A moment bootstrap for the extended Hubbard model on the square lattice with diagonal bonds at n = 1

Spin-½ electrons move on an infinite two-dimensional lattice. The bond vectors, in the lattice basis, are of two types:
  α (sides): (1,0), (0,1), with t = 1, V = 3
  β (diagonals): (1,1), (1,−1), with t = −0.3, V = 0.9
Each site has eight bonds.

  H = Σ_bonds [−t T_ij + V q_i q_j] + Σ_sites (U/2) q_i²,

with T_ij = Σ_σ (c†_iσ c_jσ + h.c.) and q_i = n_i − 1. Here U = 4. There is n = 1 electron per site, and e is the ground-state energy per site. Which families of operators raise the lower bound on e most?

Bounds on e are rounded outwards (lower ones down, upper ones up). Gaps and percentages come from the rounded bounds.

For any operators O_a, the matrix ⟨O_a† O_b⟩ is positive semidefinite. The expectation values (moments) of a ground state averaged over the symmetries of H obey this. So the least energy of all symmetric moments that do, and that have the given density, is a lower bound, which a sum of squares certifies. Sites are named by position, so 10 is the site at (1,0). The equation of motion
  [c↑(11), H] = 0.3 [c↑(00) + c↑(02) + c↑(20) + c↑(22)] − [c↑(01) + c↑(10) + c↑(12) + c↑(21)] + 4(n↓(11) − ½) c↑(11) + 0.9 [q(00) + q(02) + q(20) + q(22)] c↑(11) + 3 [q(01) + q(10) + q(12) + q(21)] c↑(11)
suggests which O to try.

Positive density matrices on single bonds, kept throughout, give e ≥ −8.8540. At that optimum the amplitudes g = ⟨c†_i↑ c_j↑⟩ around a site have Σg² = 8 × 0.4367² ≈ 1.526, above Pauli's limit ⟨n↑⟩(1 − ⟨n↑⟩) = 0.500 × 0.500 ≈ 0.250. Operators are taken from windows: those of radius 0 and 1, counted in bonds, around the sites 00 01 02 10 11 hold 5 and 19 sites. Taking as O every c_i and c†_i in the largest window gives −7.2917. That optimum has Σg² = 4 × 0.209² + 4 × 0.036² ≈ 0.180. The site is empty, spin up, spin down or doubly occupied with probabilities 0.477, 0.023, 0.023 and 0.477, for which Cauchy–Schwarz allows 0.023(√0.477 + √0.477)² ≈ 0.044, so no state has these moments. Adding b_iσ = (2n_i,−σ − 1)c_iσ gives −6.3147.

Upper bounds come from trial states. Uncorrelated sites, filled at random so as to minimize just the on-site terms, have energy 0. A Hartree–Fock state in a doubled cell (densities that differ by up to 1.86 on equivalent sites) gives e ≤ −2.5850. Separate strips holding 3/4 of the bonds, in matrix-product states of bond dimension 50, give e ≤ −2.1802. A gap is the distance from a lower bound to −2.5850, relative to the energy 2.5850 gained over the uncorrelated sites.

Each round now tries every remaining family and keeps the best. One-site operators fill the window of radius 1, and the others that of radius 0, which has 8 bonds. Here a pair i, j is a bond; a triple i, j, k is any three connected sites; l is two bonds from i; S is the spin. Adjoints and all spin components are included. The 4-site ρ is the density matrix of the sites 00 01 10 11. A ground state also has ⟨[H, O]⟩ = 0, which is tried for number-conserving O of low degree whose equation needs no new moments. Each entry is the rise of the rounded lower bound, in percent of the distance 3.7297 from −6.3147 to the upper bound, and 0 stands for anything under 0.05.
family | new moments at first | round 1 | round 2 | round 3 | round 4
{n_i, n_i², S_i, c†_i c_j} | 132 | 93.8 | 0.3 | 0.1 | 0
{c_i c_i, c_i c_j} | 53 | 13.8 | 0 | 0 | 0
q_i c_j | 103 | 97.0 | kept | kept | kept
S_i c_j | 119 | 0.3 | 0.3 | 0.3 | kept
c†_i c_j c_j | 108 | 0.6 | 0.2 | 0.2 | 0.2
{c†_i b_j, b†_i b_j} | 217 | 0.5 | 0 | 0 | 0
S_i b_j | 119 | 0.3 | 0 | 0.1 | 0
c†_i c_j c_k | 814 | 0 | 0.7 | kept | kept
c†_i c_l | 9 | 0 | 0 | 0 | 0
c_i c_l | 6 | 0 | 0 | 0 | 0
S_i S_l | 5 | 0 | 0 | 0 | 0
4-site ρ | 157 | 86.8 | 0 | 0 | 0
⟨[H, O]⟩ = 0 | 0 | no equations | no equations | 0.1 | 0.1
Once q_i c_j is in, the gain from c†_i c_j c_k grows from 0% to 0.7%. Most of what {n_i, n_i², S_i, c†_i c_j} offered in round 1 is also supplied by q_i c_j. Most of what 4-site ρ offered in round 1 is also supplied by q_i c_j.

In the ladder each row adds to those above it. The last columns are some uncertified means at one optimum. Sums and limits use their unrounded values.
added | moments | largest matrix | seconds for this solve alone | lower bound | gap | q_i² | T_ij on α | q_i q_j on α | T_ij on β | q_i q_j on β | Σg² | its Cauchy–Schwarz limit
bonds only | 18 | 4 | <0.1 | −8.8540 | 243% | 0.744 | 1.747 | −0.744 | −1.747 | −0.744 | 1.526 | 0.191
c_i | 29 | 19 | <0.1 | −7.2917 | 182% | 0.954 | 0.835 | −0.954 | −0.144 | −0.954 | 0.180 | 0.044
b_i | 51 | 38 | <0.1 | −6.3147 | 144% | 0.933 | 0.450 | −0.933 | −0.065 | −0.913 | 0.052 | 0.062
q_i c_j | 154 | 54 | 0.1 | −2.6978 | 4.4% | 0.897 | 0.455 | −0.831 | −0.029 | 0.790 | 0.052 | 0.093
c†_i c_j c_k | 976 | 108 | 2 | −2.6703 | 3.3% | 0.899 | 0.446 | −0.832 | −0.015 | 0.793 | 0.050 | 0.091
S_i c_j | 1052 | 124 | 4 | −2.6599 | 2.9% | 0.902 | 0.437 | −0.838 | −0.009 | 0.801 | 0.048 | 0.088
c†_i c_j c_j | 1128 | 140 | 5 | −2.6540 | 2.7% | 0.901 | 0.433 | −0.838 | −0.008 | 0.804 | 0.047 | 0.089
all the others at once | 2081 | 156 | 13 | −2.6505 | 2.5% | 0.911 | 0.415 | −0.853 | −0.008 | 0.820 | 0.043 | 0.081
A spin with eight neighbours has Σ_j S_i·S_j ≥ −2.5. In the row 'c_i', a site holds a spin with probability 0.046, which allows −0.115, yet the sum is −0.186. The later rows respect this to 0.01.

From the bound −2.6540 after round 4, leaving out q_i c_j costs 3.6221; c_i costs 0.1720; c†_i c_j c_k costs 0.0279; b_i costs 0.0098; S_i c_j costs 0.0085; c†_i c_j c_j costs 0.0059.

The gap 0.0655 of the best bound splits among the terms of H by the difference of their uncertified means:
term | coefficient per site | mean in the bound | in the best trial state | part of the gap
q_i² | 2 | 0.91126 | 0.93054 | 0.039
T_ij on α bonds | −2 | 0.41508 | 0.36447 | 0.101
q_i q_j on α bonds | 6 | −0.85251 | −0.87769 | −0.151
T_ij on β bonds | 0.6 | −0.00751 | 0.00000 | 0.005
q_i q_j on β bonds | 1.8 | 0.82044 | 0.86053 | 0.072

Result: −2.6505 ≤ e ≤ −2.5850, a gap of 2.5%.